Free energy of the spin-½ XY ferromagnet on the dice lattice with two types of bond at T = 4

The infinite dice lattice has sites A, B and C in each cell (x,y). With a bare letter meaning cell 0, the bonds of type 1 are the translates of A–B, A–B(−1,0), B–C and B–C(−1,0); those of type 2 are the translates of A–B(0,−1) and B–C(0,−1). Each site has Pauli matrices X, Y, Z, and H is the sum of −XᵢXⱼ − YᵢYⱼ over bonds of type 1 and −(1/4) XᵢXⱼ − (1/4) YᵢYⱼ over bonds of type 2. Bound f = −T ln tr e^(−H/T) per site.

Bounds are rounded outwards (lower ones down, upper ones up). Gaps and their scale Δ come from the printed numbers, and Δ is rounded up.

Cover the lattice with copies of a tile of N sites. The product of their Gibbs states gives Nf ≤ −T ln tr e^(−H_tile/T) + ⟨cut bonds⟩ (Gibbs–Bogoliubov).

The tile 1 = A, 2 = B, 3 = C has these levels, with Sᶻ = ΣZᵢ/2.
Sᶻ = ±1/2: on ↑↑↓, ↑↓↑, ↓↑↑, [0, −2, 0; −2, 0, −2; 0, −2, 0] gives −2√2, 0, 2√2
Sᶻ = ±3/2: 0
The trace is 2e^(0.7071) + 4 + 2e^(−0.707) ≈ 9.042, and the cut bonds average zero, so f ≤ −2.9358.

The tile 1 = A(−1,0), 2 = B(−1,0), 3 = C(−1,0), 4 = A, 5 = B, 6 = C, repeated by (2,0) and (0,1), has these levels.
Sᶻ = 0: the characteristic polynomial has the factor E⁴ − 68E² + 576, and the levels are −7.621, −6, −2√5, −4, −3.149, −2, 0 (×8), 2, 3.149, 4, 2√5, 6, 7.621
Sᶻ = ±1: the characteristic polynomial has the factor E⁶ − 68E⁴ + 960E² − 3072, and the levels are −7.074, −2√5, −3.656, −2.143, −2 (×2), 0 (×3), 2 (×2), 2.143, 3.656, 2√5, 7.074
Sᶻ = ±2: on ↑↑↑↑↑↓, ↑↑↑↑↓↑, ↑↑↑↓↑↑, ↑↑↓↑↑↑, ↑↓↑↑↑↑, ↓↑↑↑↑↑, [0, −2, 0, 0, 0, 0; −2, 0, −2, −2, 0, 0; 0, −2, 0, 0, −2, 0; 0, −2, 0, 0, −2, 0; 0, 0, −2, −2, 0, −2; 0, 0, 0, 0, −2, 0] gives −2√5, −2, 0 (×2), 2, 2√5
Sᶻ = ±3: 0
With them unrounded, the trace is e^(1.91) + 2e^(1.77) + e^(3/2) + 5e^(1.12) + e^(1) + … ≈ 92.47, so f ≤ −3.0179.

These are the bounds from the tiles found to keep the most squared coupling, with times that leave out that search.
N | bonds kept | f ≤ | time
3 | 2 of 6 | −2.9358 | 0.01 s
6 | 6 of 12 | −3.0179 | 0.01 s
9 | 10 of 18 | −3.0447 | 0.04 s
12 | 14 of 24 | −3.0578 | 1 s

Now order the sites by y, then x, then letter. Give each a shield, a few earlier sites, and let h be its bonds to earlier sites. By strong subadditivity, f is at least the mean over sites of ⟨h⟩ − T[S(site and shield) − S(shield)]. Each term alone is at least −T ln λmax(R), where R is e^(−h/T) traced over the site.
A has the earlier neighbours B(−1,0), B(0,−1), and R has eigenvalues 2.072, 2.136 (×2), 2.200. Its shield then grows by C(−1,0), C(0,−1), B(1,−1).
B has the earlier neighbours A, C(−1,0), C(0,−1), and R has eigenvalues 2.008 (×2), 2.239 (×2), 2.269 (×2), 2.561 (×2). Its shield then grows by B(1,−1), C(1,−1).
C has the earlier neighbour B, and R = 2.128. Its shield then grows by C(1,−1), B(2,−1), B(1,−1), C(2,−1).
So −(4/3) ln(2.200 × 2.561 × 2.128) gives f ≥ −3.32. The Markov entropy decomposition instead minimizes that mean over density matrices that agree wherever their images under H's symmetries overlap, with shields grown to k sites. Its gap to the best tiling's f ≤ −3.0578 is given relative to Δ = 0.347, the most that the best lower bound lets f lie below −T ln 2.
k | unknown averages | f ≥ | gap/Δ | time
1 | 23 | −3.2028 | 42% | 0.2 s
2 | 25 | −3.1813 | 36% | 0.2 s
3 | 53 | −3.1448 | 25% | 0.2 s
4 | 165 | −3.1212 | 18% | 0.5 s
5 | 711 | −3.1194 | 18% | 3 s

These are some uncertified averages in the density matrices that attain those bounds, with a dash where none of them holds the sites.
average | k = 1 | k = 2 | k = 5
⟨XX⟩ on A, B | 0.286 | 0.284 | 0.253
⟨XX⟩ on A, B(0,−1) | 0.219 | 0.132 | 0.069
⟨XX⟩ on B(−1,0), B(0,−1) | 0.514 | 0.336 | 0.040
⟨XX⟩ on A, C(−1,0) | 0.561 | 0.546 | 0.111
⟨XX⟩ on A, C(0,−1) | 0.489 | 0.218 | 0.038
⟨XX⟩ on C(−1,0), C(0,−1) | 0.489 | 0.104 | 0.024
⟨XX⟩ on B, C(1,−1) | – | 0.271 | 0.038

For comparison, the high-temperature series −T ln 2 − (11/8)T⁻¹ + (57/128)T⁻³ is no bound. It is set beside the bounds on f here.
T | k = 4 ≥ | tiles ≤ | series
16 | −11.177 | −11.163 | −11.176
8 | −5.718 | −5.690 | −5.716
4 | −3.122 | −3.057 | −3.109
2 | −2.079 | −1.916 | −2.018
1 | −1.868 | −1.535 | −1.623